Two qubits with antisymmetric exchange, and one mode with tilted coupling

With Pauli matrices X, Y, Z and an untruncated oscillator a, in units of a's quantum,
H = 0.5(Z₁ + Z₂) − 0.25(X₁Z₂ − Z₁X₂) + a†a + (0.5(X₁ − X₂) + 0.25(Z₁ − Z₂))(a + a†).
Bound the ground energy E from below, by sums of squares and by constraints on the ground state's moments.

Bounds are rounded outwards (lower ones down, upper ones up). Gaps and percentages come from the printed numbers, unless stated otherwise.

H is real. A Ritz state with up to 12 quanta gives E ≤ −1.6790149, which is S ≈ 0.561 below the uncoupled level at −1.118. Dropping the square A†A with A = 0.5(X₁ − X₂) + 0.25(Z₁ − Z₂) + a leaves −0.625 + 0.5(Z₁ + Z₂) + 0.5(X₁X₂ + Z₁X₂) + 0.125Z₁Z₂, so E ≥ −1.8521, a gap of 0.31 S.

Any other squares A†A may be dropped too, if what remains acts on the qubits alone. Letting A combine a, a† and qubit operators of the same symmetry gives −1.6885, closing 95% of that gap. Further terms in A, the best pair first, with the runners-up in brackets:
X₁a and X₁a†: −1.6810, 99% closed (in their place, the pair with Z₂a would reach about −1.6821 and that with X₁X₂a −1.6835).
iY₁Z₂a and iY₁Z₂a†: −1.6804, 99% closed (in their place, the pair with Z₁Z₂a would reach about −1.6804 and that with Z₂a −1.6806).
Y₁Y₂a and Y₁Y₂a†: −1.67920, 99.9% closed (in their place, the pair with iZ₁Y₂a would reach about −1.67927 and that with Z₁X₂a −1.68000).

Allowing every A that is linear in the oscillator is the same as minimizing ⟨H⟩ over moments of degree 2 with all ⟨A†A⟩ ≥ 0, and gives −1.67915. An eigenstate also has ⟨[H, O]⟩ = 0, which that optimum violates. Of the most violated cases, these four gain most, with shares from unrounded bounds:
[H, Z₁a] = −0.25 − 0.5iY₁ + 0.5Z₁X₂ + 0.25Z₁Z₂ − Z₁a + 0.5iY₁Z₂a − i(Y₁a² + Y₁a†a) has the mean 0.0046. Imposed alone, it closes 7.6% of what is left.
[H, Z₁Z₂a] = 0.25(Z₁ − Z₂) − 0.5i(Y₁Z₂ − Z₁Y₂) + 0.5i(Y₁a − Y₂a) − Z₁Z₂a − i(Y₁Z₂a² + Y₁Z₂a†a − Z₁Y₂a² − Z₁Y₂a†a) has the mean 0.0046. Imposed alone, it closes 4.0% of what is left.
[H, Z₁X₂a] = 0.5Z₁ − 0.25X₂ − 0.5iY₁X₂ − 0.25iZ₁Y₂ − Z₁X₂a + iZ₁Y₂a − i(Y₁X₂a² + Y₁X₂a†a) − 0.5i(Z₁Y₂a² + Z₁Y₂a†a) has the mean 0.0018. Imposed alone, it closes 1.1% of what is left.
[H, iY₁a] = 0.25X₁ − 0.5Z₁ + 0.5iY₁X₂ + 0.25iY₁Z₂ + X₁a − iY₁a + 0.5(X₁X₂a + Z₁Z₂a) + 0.5(X₁a² + X₁a†a) − Z₁a² − Z₁a†a has the mean 0.0049. Imposed alone, it closes 1.0% of what is left.
A ground state has ⟨O†[H, O]⟩ ≥ 0 as well, since O cannot lower its energy. One case limits the fourth moment:
O = a²: ⟨X₁a†²a − X₂a†²a + 0.5(Z₁a†²a − Z₂a†²a) + 2a†²a²⟩ ≤ 0.

In the table O runs over the products whose commutator fits the degree, and ⟨Oᵢ†[H, Oⱼ]⟩ is a positive matrix.
constraints | moments | lower bound | gap/S | time
degree 2: squares | 51 | −1.67915 | 2.4e-4 | 20 ms
and [H, O] | 51 | −1.679048 | 5.9e-5 | 20 ms
and O†[H, O] | 51 | −1.679036 | 3.8e-5 | 40 ms
degree 4: squares alone | 125 | −1.67915 | 2.4e-4 | 60 ms
and O†[H, O] for O = a² | 125 | −1.679053 | 6.8e-5 | 40 ms
and [H, O] | 125 | −1.6790240 | 1.6e-5 | 60 ms
and O†[H, O] | 125 | −1.6790235* | 1.5e-5 | 0.3 s
*Proved, but the solver was too inaccurate to tell whether these constraints give more.
Squares of degree 4 alone gain nothing, as their quartic terms cannot cancel. The solver's residuals are bounded with the ground state's ‖aᵏψ‖ ≤ 1.5ᵏ, which follows from taking those powers for O. Maximizing ⟨H⟩ under the last row's constraints gives E ≤ −1.679003 with no trial state.

With ⟨H⟩ held below the Ritz bound, the sixth row encloses these moments of the equal mixture of ground states:
moment | first row's optimum (uncertified) | proved
⟨Z₁⟩ | −0.793 | [−0.7931, −0.7930]
⟨Z₂⟩ | −0.276 | [−0.2755, −0.2753]
⟨X₁Z₂⟩ | 0.207 | [0.2078, 0.2081]
⟨Z₁X₂⟩ | −0.743 | [−0.7439, −0.7437]
⟨X₁a⟩ | −0.575 | [−0.5743, −0.5742]
⟨Z₁a⟩ | −0.661 | [−0.6614, −0.6611]
⟨X₂a⟩ | 0.865 | [0.8654, 0.8656]
⟨Z₂a⟩ | −0.107 | [−0.1079, −0.1077]
⟨a²⟩ | 0.858 | [0.8582, 0.8583]